Weighted clusters for the mixed-spin (1/2, 1) Heisenberg model on the martini lattice with centred nonagons, J = (−0.4, 1, 0.3, 0.3)

Spins 1/2 (A sites) and 1 (B and C sites) sit on the infinite martini lattice with centred nonagons. Its 2D cell has five sites (A, B, C1 to C3), and C1(−1,1) is C1 shifted by (−1,1) cells. Each cell's 15 bonds form four symmetry classes:
class 1, J₁ = −0.4: C1–C2, C1–C3, C2–C3 (making triangles)
class 2, J₂ = 1: B–C1(−1,1), B–C2(−1,0), B–C3 (making three-arm stars)
class 3, J₃ = 0.3: A–C1, A–C1(−1,0), A–C2(−1,0), A–C2(0,−1), A–C3, A–C3(0,−1) (spokes, making a connected net)
class 4, J₄ = 0.3: A–B, A–B(0,−1), A–B(1,−1) (spokes, making a connected net)
H = Σ J Sᵢ·Sⱼ counts each bond once, with ħ = 1. Bound the ground-state energy per site, e.

Bounds are rounded outwards (lower ones down, upper ones up). Unless stated otherwise, gaps and percentages come from the printed numbers.

Let c₁, c₂, c₃, c₄ be the means of ⟨S·S⟩ over each class. Then e = −0.24 c₁ + 0.6 c₂ + 0.36 c₃ + 0.18 c₄. Adding angular momenta shows −c₁ ≥ −1 on a bond, 3c₂ ≥ −4 on a three-arm star (B, C3, C2(−1,0), C1(−1,1)), 6c₃ ≥ −7/2 on a six-arm star (A, C1, C3, C1(−1,0), C2(−1,0), C2(0,−1), C3(0,−1)) and c₂ + c₃ + c₄ ≥ −2 on a triangle (A, B, C3). Multiplying by 0.24, 0.14, 0.03 and 0.18 and summing gives e ≥ −1.2650.

Any state bounds e from above. These repeat a unit along the given cell vectors, perhaps with commuting or disjoint gates on top, so that interval arithmetic can evaluate them on the infinite lattice.
optimized unit | repeated by | e ≤
five unentangled spins | (1,0) (0,1) | −0.93 + 10⁻⁶
five spins with 15 commuting gates exp(−iθSᶻSᶻ), one a bond, in local axes | (1,0) (0,1) | −1.0867
one 10-site cluster | (1,0) (1,−2) | −1.1042
two 10-site clusters joined by six 3-site gates | (2,−2) (1,1) | −1.1064

For Anderson's cluster bound, spread one cell's total couplings, −1.2 for c₁, 3 for c₂, 1.8 for c₃ and 0.9 for c₄, over the matching terms in a cluster, to make an operator W. Averaged over its symmetry copies, ⟨W⟩ = 5e in the ground state, so e ≥ λ/5 for its lowest eigenvalue λ. The weights can be tuned, and other terms added with weights that cancel over equivalent places, since neither changes that average. These are six of 45 clusters tried with tuned weights, each the best trade-off of bound and simplicity in its size range, except V, picked as a weaker contrast:
I, A with four of its nine neighbours: A, C2(0,−1), C3(0,−1), B(0,−1), C1(−1,0)
II, a triangle with three of its eleven neighbours: A, B, C3, C2(−1,0), C1, C2
III, B with five of its six neighbours and two further sites: B, C1(−1,1), A(0,1), A(−1,1), C3, C2(−1,0), C2(−1,1), C3(−1,1)
IV, a triangle with six of its eleven neighbours: A, B, C3, C1, C2, A(0,1), C2(−1,0), C1(−1,1), C1(−1,0)
V, a class-1 triangle with its six neighbours: C1, C2, C3, A, A(1,0), A(0,1), B, B(1,0), B(1,−1)
VI, a triangle with seven of its eleven neighbours: A, B, C3, C1, C2, A(0,1), C2(−1,0), C1(−1,1), A(−1,1), C1(−1,0)

The table has certified lower bounds on e, with the number of free weights in brackets. The gap is from a row's best bound to the best trial state's energy, relative to that energy's magnitude, 1.1064.
cluster | sites | bonds by class | equal weights | tuned weights | added pair terms | added four-site terms | gap | seconds
I | 5 | 1+2+3+1 | −1.2599 | −1.2504 (3) | −1.2504 (4) | −1.2504 (5) | 13% | <0.1
II | 6 | 3+2+3+1 | −1.2584 | −1.2298 (5) | −1.2287 (10) | −1.2287 (13) | 11% | 0.2
III | 8 | 3+3+6+2 | −1.1742 | −1.1541 (4) | −1.1521 (8) | −1.1520 (15) | 4.1% | 0.7
IV | 9 | 4+3+7+2 | −1.1686 | −1.1486 (12) | −1.1440 (35) | −1.1436 (183) | 3.4% | 46
V | 9 | 3+3+6+6 | −1.3101 | none free | none free | none free | 18% | 0.2
VI | 10 | 4+3+9+3 | −1.1638 | −1.1471 (15) | −1.1436 (44) | not run | 3.4% | 55
On IV, tuned weights close 32% of the gap from −1.1686, added pair terms 7.4% and added four-site terms 0.64%. The 8 sites of III beat the 9 of V by 0.1581.

Number the sites of IV from 1 to 9. Each row's terms share its weight evenly.
for | terms | equal weight | mean in a ground state of that W | tuned weight
c₁ | 3–4 | −0.3 | 0.918 | −0.62
c₁ | 3–5 | −0.3 | 0.912 | −0.81
c₁ | 4–5 | −0.3 | 0.962 | 0.33
c₁ | 7–9 | −0.3 | 0.896 | −0.1
c₂ | 2–3 | 1 | −1.245 | 1.32
c₂ | 2–7 | 1 | −1.331 | 0.85
c₂ | 2–8 | 1 | −1.395 | 0.83
c₃ | 1–3 | 9/35 | −0.509 | 0.57
c₃ | 1–4 | 9/35 | −0.649 | 0.16
c₃ | 1–7 | 9/35 | −0.517 | 0.33
c₃ | 1–9 | 9/35 | −0.708 | 0.21
c₃ | 3–6 | 9/35 | −0.567 | 0.35
c₃ | 5–6 | 9/35 | −0.765 | 0
c₃ | 6–8 | 9/35 | −0.522 | 0.18
c₄ | 1–2 | 0.45 | 0.348 | 0.31
c₄ | 2–6 | 0.45 | 0.370 | 0.59
Equal weights let c₃ be −0.765 on 5–6 but −0.509 on the equivalent 1–3. Tuning gives these two terms the weights 0 and 0.57, and both means become −0.605 in a mixture of the tuned W's lowest states. For total Sᶻ = 2, 3, 4, 5, 6, W's lowest levels are −5.7430, −5.7430, −5.7430, −5.7174, −4.6176, and no other sector goes below the least of them. With these rounded weights, interval Cholesky factorization proves W ≥ −5.7431, so e ≥ −1.1487. The table's −1.1486 comes from a separate certificate, with the weights tuned to seven decimals.

That optimum still tells apart operators that the lattice makes equivalent. Added terms equalize the sets (a), (b) and (c) in turn, each the best of up to four tried, using five of the 23 further free weights.
set | added terms | mean just before its turn | weight
(a) | S·S on 2–4 | −0.783 | −0.087
(a) | S·S on 2–5 | −0.819 | −0.079
(a) | S·S on 2–9 | −0.724 | 0.166
(b) | S·S on 3–7 | 0.983 | 0.483
(b) | S·S on 3–8 | 0.983 | 0.214
(b) | S·S on 7–8 | 0.969 | −0.697
(c) | S·S on 1–5 | −0.477 | 0.062
(c) | S·S on 4–6 | −0.601 | −0.062
The 16 earlier weights are now −0.856, −0.863, 0.357, 0.162, 1.375, 0.806, 0.819, 0.53, 0.153, 0.438, 0.226, 0.296, −0.051, 0.208, 0.464, 0.436. With this rounding, W ≥ −5.7237, so e ≥ −1.1448, a gain of 0.0039. With unrounded weights, the three steps bring 50%, 30% and 20% of the gain. The table's −1.1440 comes from a separate certificate, with all 35 free weights tuned to seven decimals.

The best lower bound is the table's entry for IV with added four-site terms, whose certificate isn't printed. So −1.1436 ≤ e ≤ −1.1064, which is 0.1764 to 0.2136 below the unentangled state's −0.93.
uncertified mean | optimum of cluster IV | best trial state | difference × coefficient in e
c₁ | 0.9002 | 0.8434 | 0.0136
c₂ | −1.3196 | −1.3194 | 0.0001
c₃ | −0.5977 | −0.5152 | 0.0297
c₄ | 0.4417 | 0.4064 | −0.0064
The last column adds up to 0.0370, which differs from cluster IV's gap of 0.0372 owing to rounding.

Retuning cluster IV, without added terms, at other values of J₁ gives these bounds, beside its uncertified means:
J₁ | e ≥ | c₁ | c₂ | c₃ | c₄
−1 | −1.4851 | 0.95 | −1.29 | −0.61 | 0.46
−0.8 | −1.3713 | 0.94 | −1.30 | −0.61 | 0.45
−0.6 | −1.2589 | 0.93 | −1.31 | −0.61 | 0.44
−0.2 | −1.0414 | 0.88 | −1.32 | −0.60 | 0.41
0 | −0.9397 | 0.81 | −1.32 | −0.60 | 0.39
0.4 | −1.0531 | −0.74 | −1.32 | −0.34 | 0.21
Used as a trial state at another J₁, the original ground state has energy e + (0.6 c₁)(J₁ + 0.4), which can't be below that row's bound. Since e ≤ −1.1064, J₁ = 0 gives c₁ ≥ (−0.9397 + 1.1064)/0.24 ≥ 0.694.